Six electrons in a two-dimensional parabolic dot

N = 6 electrons have H = Σ½(pᵢ² + rᵢ²) + ΣV(rᵢⱼ) on ℝ², in oscillator units, with V = 4/r for each of 15 pair distances r. The ratio of the oscillator length to the effective Bohr radius is thus 4. E is the ground-state energy.

Bounds are rounded outwards (lower ones down, upper ones up), and the constants in the Onsager bound in the safe direction. Gaps come from the printed numbers.

Filling shells gives 2 × 1 + 4 × 2 = 10 for V = 0, of which 9 is internal. Keeping fractions x of the internal kinetic energy and y of the trap leaves 9√(xy).

Tangent: convexity in r² gives 1/r ≥ 3/(2 × 3.05) − r²/(2 × 3.05³). Over 15 pairs that uses 6 × 4/3.05³ = 0.84589 of the trap, so E ≥ 1 + 9√0.15411 + 90/3.05, at least 34.04.

Pairs: give them 0.9 of the kinetic energy and 0.99 of the trap, as 1.8p²/6 + 0.99r²/12 + 4/r each. Its levels are certified to be at least 2.3434 if even and 2.3812 if odd, and the Young diagram [2³] allows the most even pairs, (15 − 3)/2 = 6. So E ≥ 1 + 9√(0.1 × 0.01) + 6 × 2.3434 + 9 × 2.3812 ≥ 36.77. Giving them everything, as Hall and Post do, yields 36.87, which is better.

Onsager: centre a countercharge 6 on the centre of mass, ρ = 0, with surface density ∝ √(4.15² − ρ²). In the plane its potential is at least 4.5π(1 − ρ²/34.445)/4.15, and its self-energy is 10.8π/4.15. Spreading each electron on a sphere of radius 4.15/√18 costs at most √18/4.15. As field energy is positive, ΣV + 0.791186 × ½Σρᵢ² ≥ 4 × (12.2635 − 6.1340) up to rounding, so E ≥ 1 + 9√0.208814 + 24.5180, at least 29.63.

From above, take the closed-shell determinant at internal frequency Ω. By relative quanta q, with 1/r in units of √(πΩ/2):
q | pairs | ⟨1/r⟩ | product
0 | 9/2 | 1 | 4.500
1 | 9 | 1/2 | 4.500
2 | 3/2 | 1/2 | 0.750
The sum is 9.750, so the energy is 1 + 4.5(Ω + 1/Ω) + 48.879√Ω, and Ω = 0.3 gives E ≤ 44.13.

Relative to the shift 44.13 − 10, the gaps are 30% for the tangent, 21% for pairs and 42% for Onsager, so 36.87 ≤ E ≤ 44.13.

For other N:
N | free | tangent point | tangent bound | radius | Onsager | Ω | upper
3 | 4 | 2.5 | 9.64 | 3.65 | 7.02 | 0.37 | 12.48
5 | 8 | 2.9 | 24.65 | 3.95 | 20.57 | 0.33 | 31.85
7 | 13 | 3.2 | 44.95 | 4.3 | 40.55 | 0.3 | 58.33
12 | 28 | 3.8 | 114.76 | 5.05 | 114.64 | 0.27 | 149.77